Band minimum with Rashba spin–orbit coupling, in a rectangular lattice with plane group p2mm

A spin-½ particle in the infinite plane has H = p² + p₁σy − p₂σx + V, where p₁ and p₂ are the components of −i∇ along ∇x and across it (on the side of ∇y), and

V = −0.6 C₁ + 0.5 C₂ + 0.3 C₃
C₁ = cos x
C₂ = cos x cos y
C₃ = cos 2x

The coordinates are the phases bᵢ·r of the cell's reciprocal basis, so ∇² = ∂x² + 1.5∂y², with energies in units of ħ²b₁²/2m. Reciprocal vectors G = (h, j) have integer entries, and |G|² = h² + 1.5j². Bound its least energy E₁ over all Bloch vectors.

Bounds are rounded outwards (lower ones down, upper ones up), and squared distances are rounded up. Percentages come from the printed numbers.

Term by term V ≥ −(0.6×1 + 0.5×1 + 0.3×1) = −1.4, and subdividing the cell proves V ≥ v = −0.805. First bound E₀, the least energy of p² + V, whose eigenfunction is positive and so fully symmetric.

function | t = p² | mean square
f₁ = 1 | 0 | 1
f₂ = cos x | 1 | 1/2
f₃ = cos y | 1.5 | 1/2
f₄ = cos x cos y | 2.5 | 1/4
f₅ = cos 2x | 4 | 1/2
f₆ = cos 2x cos y | 5.5 | 1/4
f₇ = cos 3x | 9 | 1/2

C₁f₁ = f₂
C₂f₁ = f₄
C₃f₁ = f₅
Vf₁ = −0.6 f₂ + 0.5 f₄ + 0.3 f₅
C₁f₂ = (1/2) f₁ + (1/2) f₅
C₂f₂ = (1/2) f₃ + (1/2) f₆
C₃f₂ = (1/2) f₂ + (1/2) f₇
Vf₂ = −0.3 f₁ + 0.15 f₂ + 0.25 f₃ − 0.3 f₅ + 0.25 f₆ + 0.15 f₇

Orthogonal to f₁ and f₂, p² + V ≥ t + v ≥ 1.5 − 0.805 = 0.695. So E = −0.182 is a lower bound if the Schur complement of p² + V − E on f₁ and f₂ is nonnegative. Each other function lowers that by at most the product of its couplings over t + v − E, which leaves [[a, b], [b, c]], with
a = 0.182 − 0.0625/1.877 − 0.045/3.377 ≥ 0.1353
c = 0.666 − 0.03125/0.877 − 0.045/3.377 − 0.015625/4.877 − 0.01125/8.377 ≥ 0.6124
|b| = |−0.3 + 0.045/3.377| ≤ 0.2867
As a > 0 and ac ≥ b², E₀ ≥ −0.182. From above, f₁ + u f₂ has energy (−0.6 u + 0.575 u²)/(1 + 0.5 u²), and u = 0.47 gives E₀ ≤ −0.139. More functions give −0.1709 ≤ E₀ ≤ −0.1708.

Without V the least energy is min [p² − |p|] = −0.25, so E₁ ≥ −1.055. Multiplying the minimizing spinor plane wave by that eigenfunction gives E₁ ≤ E₀ − 0.25 ≤ −0.420. Completing squares, H = (p₁ + 0.5σy)² + (p₂ − 0.5σx)² − 0.5 + V. A gauge field, even a matrix one, can't bring the kinetic energy below that of the spinor's modulus, so this diamagnetic inequality gives E₁ ≥ E₀ − 0.5 ≥ −0.671. Or give a share s of p² to the spin terms and the rest to V, and add the two parts' least energies. These rows include the best of s = 0.1, 0.2, …, 0.9:

s | spin part ≥ | lattice part ≥ | E₁ ≥
0.5 | −0.500 | −0.276 | −0.776
0.7 | −0.358 | −0.365 | −0.723
0.9 | −0.278 | −0.542 | −0.820

V's symmetries, with the spin turned to match, and time reversal leave 1/4 of the zone, a quadrilateral with corners Γ = (0, 0), X = (1/2, 0), Y = (0, 1/2) and S = (1/2, 1/2). Keep 82 spinor waves, and use H ≥ p² − |p| − 0.805 on the rest, with |p| ≥ |G| − max |k|, in a Schur complement at energy 0.7, to get a lower matrix. Cut the domain into cells, and let μ be the lower matrix's least eigenvalue at k, which is at most the lowest band there. For any point c, μ − |k − c|² is concave in k, so its least value at the corners bounds the whole cell. With rounded entries, eight triangles give E₁ ≥ −0.531:

corners | μ there | c | squared distance to c | least difference
Γ, (0, 1/4), (1/4, 1/4) | −0.370, −0.481, −0.498 | (0.16, 0.25) | 0.120, 0.026, 0.009 | −0.507
Γ, X, (1/4, 1/4) | −0.370, −0.438, −0.498 | (0.32, 0.17) | 0.146, 0.076, 0.015 | −0.516
(0, 1/4), Y, (1/4, 1/4) | −0.481, −0.479, −0.498 | (0.14, 0.36) | 0.038, 0.049, 0.031 | −0.529
(1/4, 1/4), Y, (1/4, 1/2) | −0.498, −0.479, −0.480 | (0.14, 0.36) | 0.031, 0.049, 0.042 | −0.529
(1/4, 1/4), (1/4, 1/2), S | −0.498, −0.480, −0.482 | (0.36, 0.36) | 0.031, 0.042, 0.049 | −0.531
(1/4, 1/4), X, (1/2, 1/4) | −0.498, −0.438, −0.513 | (0.4, 0.23) | 0.024, 0.090, 0.011 | −0.528
(1/4, 1/4), (1/2, 1/4), (3/8, 3/8) | −0.498, −0.513, −0.511 | (0.4, 0.29) | 0.025, 0.013, 0.012 | −0.526
(3/8, 3/8), (1/2, 1/4), S | −0.511, −0.513, −0.482 | (0.48, 0.33) | 0.015, 0.010, 0.044 | −0.526

Ritz's value at (1/2, 5/16), found by the bisection below, gives E₁ ≤ −0.516858. The slack is the distance to the best upper bound, as a share of E₀ − E₁ ≈ 0.346. Now bisect the worst cell repeatedly, each half keeping its parent's bound if that is better. Here the corner values and distances aren't rounded.

method | E₁ ≥ | slack | time
diamagnetic | −0.671 | 45% | –
sharing, s = 0.7 | −0.723 | 60% | –
two triangles | −0.590 | 21% | 15 ms
eight triangles | −0.529 | 3.5% | 77 ms
30 triangles | −0.51709 | 0.067% | 0.3 s
120 triangles | −0.516945 | 0.025% | 1.2 s

So −0.516945 ≤ E₁ ≤ −0.516858. At Γ the band is at least −0.370, so the minimum isn't there. The spin terms gain between 1.38 and 1.39 times what they do without V. At other couplings:

spin–orbit terms times | E₀ − E₁ | without V | a near-best k
0.5 | [0.085, 0.086] | 0.063 | (0, 0.20)
1 | [0.345, 0.347] | 0.250 | (0.50, 0.31)
1.5 | [0.720, 0.721] | 0.563 | (0.41, 0.50)